Lattice gas on the hyperkagome lattice, with V₁, V₂ and W

The infinite hyperkagome lattice has sites (1,−1,−1), (2,0,−1), (−1,1,−1), (1,0,0), (0,1,0), (−1,2,0), (−1,−1,1), (0,0,1), (2,2,1), (0,−1,2), (2,1,2), (1,2,2), repeated with periods (4,0,0), (0,4,0) and (0,0,4), with metric R² = x² + y² + z². Each site has an occupation n = 0 or 1, and H = Σ V nᵢnⱼ + Σ W nᵢnⱼnₖ, counting each pair once, with couplings labelled by symmetry class. W acts on every image of the triangle (2,0,−1), (1,0,0), (0,1,0) (2 per site).

class | R² | example | pairs per site
1 | 2 | (1,0,0) to (0,1,0) | 2
2 | 6 | (2,0,−1) to (0,1,0) | 2

Bound the least energy per site E₀ at each density θ from 0 to 1/2, for (V₁, V₂, W) = (6, −1, 2).

With spatial averages θ = ⟨n⟩, P = ⟨nᵢnⱼ⟩ and T = ⟨nᵢnⱼnₖ⟩, the energy per site is E = 2V₁P₁ + 2V₂P₂ + 2WT. An inequality that holds in every state of a small cluster can be averaged over all the cluster's symmetry images. That makes it a linear constraint on these moments in any configuration, periodic or not. Below, a, b, c, … are the values on a cluster's sites, in order, and brackets give the classes of their pairs. Coexisting domains of two structures attain the chord between their points (θ, E). Kanamori's method proves a chord to be E₀ by writing E minus the chord as a sum of nonnegative terms.

For (6, −1, 2), E = 12P₁ − 2P₂ + 4T. A search of periodic cells suggests these structures, with moments (θ, P₁, P₂, T):
I: the empty lattice; (0, 0, 0, 0); E = 0
II: particles only where 2x + z ≡ 0, 3 mod 4 (12-site cell, space group P4₁2₁2); (1/3, 0, 1/3, 0); E = −2/3
III: particles only at (3,2,−4), (0,0,−3), (2,2,−3), (0,3,−2), (3,1,−1), (1,0,0), (3,2,0), (0,0,1), (2,1,2), (3,1,3), (1,3,3), (1,0,4), (2,2,5), (2,1,6), (0,3,6), (1,3,7), with periods (4,0,0), (0,4,0), (0,0,12) (36-site cell, space group P4₃2₁2); (4/9, 1/9, 1/3, 0); E = 2/3
IV: vacancies only at (0,−1,−2), (2,0,−1), (3,1,−1), (1,3,−1), (3,−2,0), (5,0,0), (4,1,0), (−1,2,0), (0,5,0), (0,0,1), (−2,2,1), (6,2,1), (3,3,1), (1,−2,2), (−2,1,2), (2,1,2), (0,3,2), (−1,1,3), (3,1,3), (2,4,3), (3,5,3), (1,0,4), with periods (4,0,4), (4,4,−4), (−4,4,4) (48-site cell, space group C2); (13/24, 5/24, 5/16, 0); E = 15/8

On the triangle a (2,0,−1), b (1,0,0), c (0,1,0) [ab in class 1; ac in 2; abc in T], L₁ = ⟨a(1−b)(1−c)⟩ = θ − P₁ − P₂ + T ≥ 0.
Chord I–II is exact, as E + 2θ = 2L₁ + 14P₁ + 2T ≥ 0.
On the equilateral triangle a (1,0,0), b (0,1,0), c (0,0,1) [all pairs in class 1], the integer N = a+b+c has ⟨N⟩ = 3θ and ⟨N²⟩ = 3θ + 6P₁, so (N−1)(N−2) ≥ 0 gives L₂ = 1 − 3θ + 3P₁ ≥ 0.
Chord II–III is exact, as E − (12θ − 14/3) = 2L₁ + (14/3)L₂ + 2T ≥ 0.
On a (2,1,−2), b (1,−1,−1), c (2,0,−1), d (3,1,−1), e (1,0,0), f (0,1,0), g (4,1,0), k (3,2,0), l (0,0,1), m (2,2,1), o (3,3,1), p (2,1,2), r (1,2,2), add these lines, whose means follow the arrows:
  4d + 2(a + g) + c + k − (b + f + o + p) − 3(l + r) → 0
  be + ef + el + fl + mo + mp + mr + pr − (ac + ad + dg + gk) − 2(ce + km) − 3(cd + dk) → −6P₁
  −(ak + cf + cg + kp) − 2(ab + go) − 3(de + dm) → −14P₂
  bf + op − (ae + gm) → 0, in a further class 2′, with R² = 6
  2lr − (ep + fm) → 0, in a further class 2″, with R² = 6
  4(cde + dkm) + 3(adk + cdg) + 2(abc + bel + cef + gko + kmp + mor) → 26T
Over 2¹³ states the least sum is −6, so L₃ = 3 − 3P₁ − 7P₂ + 13T ≥ 0.
Chord III–IV is not proved: E − ((87/7)θ − 103/21) = L₁ + (94/21)L₂ + (1/7)L₃ + (8/7)T ≥ 0 falls 1/21 short.

So at chemical potential μ the ground state has θ = 1/3 for −2 < μ < 12. This leaves out the structures next to an unproved chord. A linear program at fixed θ also bounds E₀, starting from the range that the one-site moment leaves each term alone (Fréchet's inequalities). The table gives its bound at the θ of II and III as larger clusters are admitted, and the worst gap there, relative to the 52/27 by which II beats a random arrangement with the same θ, which has E = 34/27.

θ | 1/3 | 4/9 | gap
each term alone (Fréchet) | −2/3 | −8/9 | 81%
plus L on ≤ 3 sites | −2/3 | 2/3 | 0
plus L on ≤ 13 sites | −2/3 | 2/3 | 0

The searches whose results were kept took 0.6 s.